Rydberg blockade on a 16-site patch of the honeycomb lattice, at detuning Δ = 2

16 atoms sit on a triangular grid of spacing 1 (dots are empty):
 1   .   2   3
   4   5   .   6
 7   .   8   9
  10  11   .  12
 .   .  13  14
   .  15   .  16
A radius of 1.9 blockades 45 pairs. No such pair may be doubly excited. In units of half the Rabi frequency, H = −Σ σˣᵢ − Δk on the allowed configurations, where k counts excited atoms and Δ = 2. Bound the lowest energy E₀.

Bounds, including those on Hψ/ψ, ⟨k⟩ and the cliques' levels, are rounded outwards (lower ones down, upper ones up). Widths come from the printed bounds.

Keeping the blockade only inside the cliques {1,4,5,7}, {2,3}, {6,8,9,12}, {10}, {11,13,14,15}, {16} enlarges the space, which can only lower the energy. Each clique is then a superatom whose drive grows as √size, with lowest level −(2 + √(4 + 4×4))/2 > −3.237, −(2 + √(4 + 4×2))/2 > −2.733 and −(2 + √(4 + 4×1))/2 > −2.415, so E₀ ≥ −3×3.237 − 2.733 − 2×2.415 = −17.274.

Off-diagonal elements are ≤ 0, so E₀ ≥ min Hψ/ψ for any ψ > 0 (Barta). The N(k) configurations with k excitations leave at most F(k) atoms free to be excited. Take ψ = 1.09ᵏ. Then Hψ/ψ (last column) is lowest for an excited set that leaves the most free:
k | N | such a set | its free atoms | F | −k/1.09 − 2k − 1.09F ≥
0 | 1 | {} | {1…16} | 16 | −17.44
1 | 16 | {1} | {2,3,6,8…16} | 12 | −16
2 | 75 | {15,16} | {1…10} | 10 | −16.74
3 | 124 | {1,10,15} | {2,3,6,9,12,16} | 6 | −15.3
4 | 70 | {1,10,15,16} | {2,3,6,9} | 4 | −16.03
5 | 14 | {1,2,9,10,15} | {16} | 1 | −15.68
6 | 1 | {1,2,9,10,15,16} | {} | 0 | −17.51
So this ψ gives E₀ ≥ −17.51. From above, ψ = 4.3ᵏ weights the rows by N×18.49ᵏ, mostly k = 4 (10.3%), k = 5 (38.2%) and k = 6 (50.4%). The unrounded weights give ⟨k⟩ ≥ 5.380, so E₀ ≤ −(2 + 2/4.3)⟨k⟩ ≤ −13.26.

Now let ψ be any function of k. Barta gives E₀ ≥ −15.96 if every ratio r(k) = ψ(k+1)/ψ(k) has F(k)r(k) ≤ 15.96 − 2k − k/r(k−1). Rounding each down:
  r(0) = 15.96/16 → 0.997
  r(1) = (15.96 − 2 − 1/0.997)/12 → 1.079
  r(2) = (15.96 − 4 − 2/1.079)/10 → 1.01
  r(3) = (15.96 − 6 − 3/1.01)/6 → 1.164
  r(4) = (15.96 − 8 − 4/1.164)/4 → 1.13
  r(5) = (15.96 − 10 − 5/1.13)/1 → 1.535
and finally 15.96 − 12 − 6/1.535 ≈ 0.051 ≥ 0. This is a tridiagonal eigenproblem with squared off-diagonals (k+1)F(k) = 16, 24, 30, 24, 20, 6. Rayleigh's upper bound replaces F(k) by its mean (k+1)N(k+1)/N(k), giving 16, 2²×75/16 ≈ 18.8, 3²×124/75 ≈ 14.9, 4²×70/124 ≈ 9.03, 5²×14/70 ≈ 5.00, 6²×1/14 ≈ 2.57.

Barta's and Rayleigh's bounds, each optimized separately, with parameters counted after symmetry and widths relative to the 2.5271 that driving provably gains below −12:
  ψ(k), from the two tridiagonal eigenvalues (6 parameters): [−15.9509, −13.3225], 104%
  a factor per excited atom (16 parameters): [−15.4777, −14.5229], 38%
  × a function of k (21 parameters, 0.1 s): [−14.8661, −14.5239], 14%
  × a factor per free atom (34 parameters, 0.2 s): [−14.5497, −14.5270], 0.90%
  × pair factors at distance 2 in the blockade graph (82 parameters, 0.4 s): [−14.5358, −14.5270], 0.35%
  eigenvector (all 301 configurations): [−14.5272, −14.5271]

Eigenvectors also give E₀ ≥ −13.2879 at Δ = 1.75 and −15.8089 at 2.25. By concavity in Δ, the ground state's ⟨k⟩ lies between 4(14.5271 − 13.2879) = 4.9568 and 4(15.8089 − 14.5271) = 5.1272.